The order of the levels of a model metal cluster of 40 electrons with a lowered centre

In the continuum in three dimensions, H = −½∇² + V(r) in atomic units, with V(r) = −0.22/(1 + e^((r − 14)/1.6)) − 0.15e^(−0.03r²). The parameters are round model values. A level's label starts with its number of radial nodes plus one. In what order do the bound levels come, as 40 spin-½ particles fill them, and how short a proof does each step have?

Bounds are rounded outwards (lower ones down, upper ones up), and each staircase's heights away from the curve that it bounds, sometimes with an extra margin. Gaps between levels come from the printed numbers.

At a fixed energy ε, the reduced radial function obeys w″ = Qw, with Q = ℓ(ℓ + 1)/r² + 2(V − ε). By Sturm's theorem its zeros count the sector's levels below ε, and raising Q can only remove zeros. So a staircase above Q can prove that one level is below ε, and a staircase below Q that the next is above. The table lists consecutive levels from a validated integration, with the running number of states. It then gives the gap to the next level, between the middles of their intervals and relative to the lower one's binding energy, a separating ε, and the fewest steps found for the two staircases, with at most 60 each and round radii.

level | E between | states | gap | ε | steps
1s | −0.2559 and −0.2558 | 2 | 22% | −0.23 | 5 + 2
1p | −0.1988 and −0.1987 | 8 | 18% | −0.18 | 8 + 7
2s | −0.1623 and −0.1622 | 10 | 6.7% | −0.157 | 26 + 13
1d | −0.1514 and −0.1513 | 20 | 24% | −0.141 | 11 + 6
2p | −0.11558 and −0.11557 | 26 | 6.9% | −0.11 | 45 + 55
1f | −0.10758 and −0.10757 | 40 | 34% | −0.09 | 8 + 9
3s | −0.07142 and −0.07141 | 42 | 6.9% | – | none found
2d | −0.06650 and −0.06649 | 52 | 3.2% | – | none found
1g | −0.06435 and −0.06434 | 70 | – | – | –
In this model the 40 particles close the 1f shell, at least 0.0361 below 3s.

Three of these pairs of staircases are written out below. On a step of height ±k², let a be k times its length. Then y = w′/w becomes k(y + k tanh a)/(k + y tanh a) for +k², and k(y − k tan a)/(k + y tan a) for −k². w starts at zero, and the last step adds a zero if it's entered with y < −k. A wall is an infinitely high step, which starts w at zero or ends the count. Each row gives the radius where a step ends, its height (proved in interval arithmetic), a, the new y and the zeros so far. The proof itself uses unrounded a and y.

For 1p < −0.18, Q = 2/r² + 0.36 − 0.44/(1 + e^(0.625r − 8.75)) − 0.3e^(−0.03r²), and a staircase above Q must give at least one zero:
r | height | a | y | zeros
1.2 | wall | – | ∞ | 0
2.25 | 1.022 | 1.061 | 1.286 | 0
3.3 | 0.058 | 0.2529 | 0.5794 | 0
6.6 | −0.111 | 1.099 | −0.01683 | 0
8.7 | −0.069 | 0.5516 | −0.1858 | 0
10.5 | −0.028 | 0.3012 | −0.3630 | 0
13 | 0.084 | 0.7246 | −0.8192 | 0
∞ | 0.363 | – | k ≈ 0.6025 | 1

For 2s > −0.18, Q = 0.36 − 0.44/(1 + e^(0.625r − 8.75)) − 0.3e^(−0.03r²), and a staircase below Q must give at most one zero:
r | height | a | y | zeros
2.6 | −0.38 | 1.603 | −0.01970 | 0
6.3 | −0.325 | 2.109 | 0.8834 | 1
8 | −0.168 | 0.6968 | 0.1928 | 1
9.7 | −0.114 | 0.5740 | −0.01867 | 1
11.5 | −0.07 | 0.4762 | −0.1610 | 1
14 | −0.01 | 0.2500 | −0.3168 | 1
∞ | 0.139 | – | k ≈ 0.3728 | 1

For 1d < −0.141, Q = 6/r² + 0.282 − 0.44/(1 + e^(0.625r − 8.75)) − 0.3e^(−0.03r²), and a staircase above Q must give at least one zero:
r | height | a | y | zeros
2.05 | wall | – | ∞ | 0
3.2 | 1.0056 | 1.153 | 1.225 | 0
4.1 | 0.2079 | 0.4104 | 0.6858 | 0
5 | 0.0187 | 0.1231 | 0.4353 | 0
6 | −0.0581 | 0.2410 | 0.2604 | 0
9.2 | −0.0899 | 0.9595 | −0.07475 | 0
10.5 | −0.0701 | 0.3442 | −0.1888 | 0
11.5 | −0.042 | 0.2049 | −0.2861 | 0
12.5 | 0.0015 | 0.03873 | −0.3987 | 0
14 | 0.0918 | 0.4545 | −0.6129 | 0
∞ | 0.2918 | – | k ≈ 0.5402 | 1

For 2p > −0.141, Q = 2/r² + 0.282 − 0.44/(1 + e^(0.625r − 8.75)) − 0.3e^(−0.03r²), and a staircase below Q must give at most one zero:
r | height | a | y | zeros
2 | 0.076 | 0.5514 | 0.5497 | 0
8.9 | −0.222 | 3.251 | 0.4413 | 1
11 | −0.144 | 0.7969 | 0.02420 | 1
13 | −0.091 | 0.6033 | −0.1740 | 1
15.5 | 0.005 | 0.1768 | −0.2839 | 1
∞ | 0.166 | – | k ≈ 0.4074 | 1

For 1f < −0.09, Q = 12/r² + 0.18 − 0.44/(1 + e^(0.625r − 8.75)) − 0.3e^(−0.03r²), and a staircase above Q must give at least one zero:
r | height | a | y | zeros
3.6 | wall | – | ∞ | 0
5.3 | 0.464 | 1.158 | 0.8303 | 0
6.7 | 0.04 | 0.2800 | 0.4149 | 0
8.2 | −0.066 | 0.3854 | 0.1877 | 0
11 | −0.11 | 0.9287 | −0.1456 | 0
12.5 | −0.062 | 0.3735 | −0.3155 | 0
14.5 | 0.051 | 0.4517 | −0.5379 | 0
∞ | 0.202 | – | k ≈ 0.4494 | 1

For 3s > −0.09, Q = 0.18 − 0.44/(1 + e^(0.625r − 8.75)) − 0.3e^(−0.03r²), and a staircase below Q must give at most two zeros:
r | height | a | y | zeros
5.1 | −0.56 | 3.816 | 0.9351 | 1
6.6 | −0.396 | 0.9439 | 0.02174 | 1
10.5 | −0.337 | 2.264 | 0.7545 | 2
12 | −0.227 | 0.7147 | 0.1437 | 2
13 | −0.167 | 0.4087 | −0.02888 | 2
14 | −0.109 | 0.3302 | −0.1464 | 2
15 | −0.041 | 0.2025 | −0.2208 | 2
16.5 | 0.026 | 0.2419 | −0.2703 | 2
∞ | 0.103 | – | k ≈ 0.3209 | 2